Rotating before bounding: the transverse-field Ising model on a triangle

Each site has a spin ½ with Pauli matrices X, Y, Z, and a string is a product of these. Enclose the lowest eigenvalue E₀ of
  H = 3Z₁Z₂ + 2Z₁Z₃ + 2Z₂Z₃ − 4X₁ − 4X₂ − X₃

Bounds, including intermediate ones, are rounded outwards (lower ones down, upper ones up). Percentages come from the rounded numbers as printed.

A sum Σ aP of mutually anticommuting strings squares to Σ a², so it is at least −√(Σ a²). Splitting the terms into such groups,
  −4X₁ + 3Z₁Z₂ ≥ −√(16 + 9) = −5
  −4X₂ + 2Z₂Z₃ ≥ −√(16 + 4) = −2√5
  −X₃ + 2Z₁Z₃ ≥ −√(1 + 4) = −√5
and E₀ ≥ −5 − 3√5 ≥ −11.7083.

A unitary U = exp(iθG/2) keeps the spectrum but changes this bound, so G and θ can be chosen to improve it. A string P that anticommutes with G becomes U†PU = cP + i·sPG, where c = cos θ and s = sin θ. G = Y₁Z₂ with c = 0.6, s = 0.8 sends
  3Z₁Z₂ → 1.8Z₁Z₂ + 2.4X₁, 2Z₁Z₃ → 1.2Z₁Z₃ + 1.6X₁Z₂Z₃, −4X₁ → −2.4X₁ + 3.2Z₁Z₂, −4X₂ → −2.4X₂ − 3.2Y₁Y₂
and gives H′ = 5Z₁Z₂ + 1.2Z₁Z₃ + 1.6X₁Z₂Z₃ + 2Z₂Z₃ − 2.4X₂ − 3.2Y₁Y₂ − X₃.

Grouping again,
  −2.4X₂ + 5Z₁Z₂ + 1.6X₁Z₂Z₃ ≥ −5.773
  −3.2Y₁Y₂ + 2Z₂Z₃ ≥ −3.774
  −X₃ + 1.2Z₁Z₃ ≥ −1.563
so E₀ ≥ −11.11.

For an upper bound, use the original H and take the state (unnormalized, with Z = 1 on ↑):
  |↑↑↑⟩ + 2|↑↑↓⟩ + 2|↑↓↑⟩ + 2|↑↓↓⟩ + 2|↓↑↑⟩ + 2|↓↑↓⟩ + 2|↓↓↑⟩ + |↓↓↓⟩ on sites 1, 2 and 3, with ⟨X₁⟩ = ⟨X₂⟩ = ⟨X₃⟩ = 12/13, ⟨Z₁Z₂⟩ = ⟨Z₁Z₃⟩ = ⟨Z₂Z₃⟩ = −3/13
This gives ⟨H⟩ = 3·(−3/13) + 2·(−3/13) + 2·(−3/13) − 4·(12/13) − 4·(12/13) − 12/13 = −129/13 ≤ −9.9230.

Hence −11.11 ≤ E₀ ≤ −9.9230, a gap of 12% of the trial energy's depth below the spectrum's mean (at 0). Numerically (uncertified) E₀ ≈ −9.9339, so the lower bound has over 99% of the slack.